Casimir bounds for a Heisenberg magnet in a field on an infinite chain of corner-sharing tetrahedra

Site i has spin sᵢ and spin vector Sᵢ (ħ = 1). H is the sum of h over all shifts of the site numbers by multiples of 3. Enclose the ground-state energy per cell, e₀, for
  h = S₁·S₂ + S₁·S₃ + S₁·S₄ + S₂·S₃ + S₂·S₄ + S₃·S₄ − 3(S₁ᶻ + S₂ᶻ + S₃ᶻ), with all spins 1/2

Giving each term its own lowest eigenvalue, e₀ ≥ −9. Larger blocks can do better, and the addition of angular momenta solves some of them. Translates of a term count as the same term.

If the spins of two groups of sites add up to p ≥ q, the scalar product of their spin vectors is at least −q(p + 1). Two groups of sites whose spins add up to p and q have, at total spin S, a scalar product of at least [S(S+1) − p(p+1) − q(q+1)]/2. When a block's field μ equals one of its allowed values of S, S(S+1)/2 − μS is least there. Allowing single bonds to take shares of the field, write h as the sum of the left sides in
  −S₃ᶻ ≥ −1/2
  S₄·S₁ ≥ −(1/2)·(3/2) = −3/4
  S₄·S₂ − (S₂ + S₄)ᶻ ≥ (2 − 2·(3/4))/2 − 1 = −3/4
  S₄·S₃ ≥ −3/4
  S₁·S₂ − (S₁ + S₂)ᶻ ≥ −3/4
  S₁·S₃ − (S₁ + S₃)ᶻ ≥ −3/4
  S₂·S₃ − (S₂ + S₃)ᶻ ≥ −3/4
The shared terms add up: −1 − 1 − 1 = −3 for S₃ᶻ, S₁ᶻ, S₂ᶻ. So e₀ ≥ −5.

Allowing stars (a site with some of its neighbours), write h as the sum of the left sides in
  (2/5)[S₄·S₁ − (S₁ + S₄)ᶻ] ≥ (2/5)[(2 − 2·(3/4))/2 − 1] = −3/10
  (1/10)[S₄·S₂ − (S₂ + S₄)ᶻ] ≥ (1/10)[(2 − 2·(3/4))/2 − 1] = −3/40
  (1/10)[S₄·S₃ − (S₃ + S₄)ᶻ] ≥ −3/40
  (1/10)[S₁·S₂ − (S₁ + S₂)ᶻ] ≥ −3/40
  (1/10)[S₁·S₃ − (S₁ + S₃)ᶻ] ≥ −3/40
  S₂·S₃ − (S₂ + S₃)ᶻ ≥ −3/4
  (3/5)[S₄·(S₂ + S₅) − (3/2)(S₂ + S₄ + S₅)ᶻ] ≥ (3/5)[(15/4 − 3/4 − 2)/2 − 9/4] = −21/20
  (3/5)[S₄·(S₃ + S₆) − (3/2)(S₃ + S₄ + S₆)ᶻ] ≥ −21/20
  (3/10)S₄·(S₁ + S₂ + S₃ + S₅ + S₆ + S₇) ≥ −(3/10)·(1/2)·4 = −3/5
Here 2/5 + (3/10)·2 = 1 for S₁·S₄; −(2/5)·2 − 1/10 − 1/10 − 1/10 − 1/10 − (3/5)·(3/2) − (3/5)·(3/2) = −3 for S₁ᶻ; 1/10 + 3/5 + 3/10 = 1 for S₂·S₄, S₃·S₄, S₁·S₂, S₁·S₃; −1/10 − 1/10 − 1 − (3/5)·3 = −3 for S₂ᶻ, S₃ᶻ. So e₀ ≥ −4.05.

Over all pairs of a group with total spin S, Σ Sᵢ·Sⱼ = [S(S+1) − Σ sᵢ(sᵢ+1)]/2. Allowing fully connected groups, write h as the sum of the left sides in
  (6/19)[S₂·S₃ − (S₂ + S₃)ᶻ] ≥ (6/19)[(2 − 2·(3/4))/2 − 1] = −9/38
  (3/19)S₄·(S₁ + S₇) ≥ −(3/19)·(1/2)·2 = −3/19
  (6/19)[S₄·(S₂ + S₃ + S₅ + S₆) − (5/2)(S₂ + S₃ + S₄ + S₅ + S₆)ᶻ] ≥ (6/19)[(35/4 − 3/4 − 6)/2 − 25/4] = −63/38
  (5/19)[S₁·S₂ + S₁·S₃ + S₁·S₄ + S₂·S₃ + S₂·S₄ + S₃·S₄ − (S₁ + S₂ + S₃ + S₄)ᶻ] ≥ (5/19)[(2 − 4·(3/4))/2 − 1] = −15/38
  (8/19)[S₁·S₂ + S₁·S₃ + S₁·S₄ + S₂·S₃ + S₂·S₄ + S₃·S₄ − 2(S₁ + S₂ + S₃ + S₄)ᶻ] ≥ (8/19)[(6 − 4·(3/4))/2 − 4] = −20/19
Here 6/19 + 5/19 + 8/19 = 1 for S₂·S₃, S₂·S₄, S₃·S₄, S₁·S₂, S₁·S₃; −6/19 − (6/19)·5 − 5/19 − (8/19)·2 = −3 for S₂ᶻ, S₃ᶻ; (3/19)·2 + 5/19 + 8/19 = 1 for S₁·S₄; −(6/19)·(5/2) − (5/19)·2 − (8/19)·4 = −3 for S₁ᶻ. So e₀ ≥ −7/2 = −3.5. Allowing bipartite blocks (two groups with every bond between them) gains nothing.

For an upper bound, take the state, repeated every six sites, with
  S₅ + S₆ + S₈ + S₉ + S₁₀ (spin 5/2) and S₇ coupled to spin 2 up, with scalar product −7/4 and ⟨S₅ᶻ⟩ = ⟨S₆ᶻ⟩ = ⟨S₈ᶻ⟩ = ⟨S₉ᶻ⟩ = ⟨S₁₀ᶻ⟩ = 7/15, ⟨S₇ᶻ⟩ = −1/3
In a group of sites at its largest spin p, Sᵢ acts as sᵢ/p times the group's spin, and an inner bond gives sᵢsⱼ. The moments follow from a rule: if spins p and q are coupled to total spin S with Sᶻ = S, the first has the mean z component [S(S+1) + p(p+1) − q(q+1)]/(2S + 2). A bond between separate factors of the state gives ⟨Sᵢᶻ⟩⟨Sⱼᶻ⟩. Two cells give e₀ ≤ [−7/20 − 7/20 − 7/20 + 1/4 + 1/4 + 1/4 + (7/15)·(7/15) + (7/15)·(7/15) + (7/15)·(−1/3) + 1/4 − 7/20 − 7/20 − 3·2]/2 = −3.235.

Hence −3.5 ≤ e₀ ≤ −3.235, a gap of 8.2% of the trial energy's depth below the spectrum's mean (at 0). A ring of 12 sites gives −3.304 (uncertified).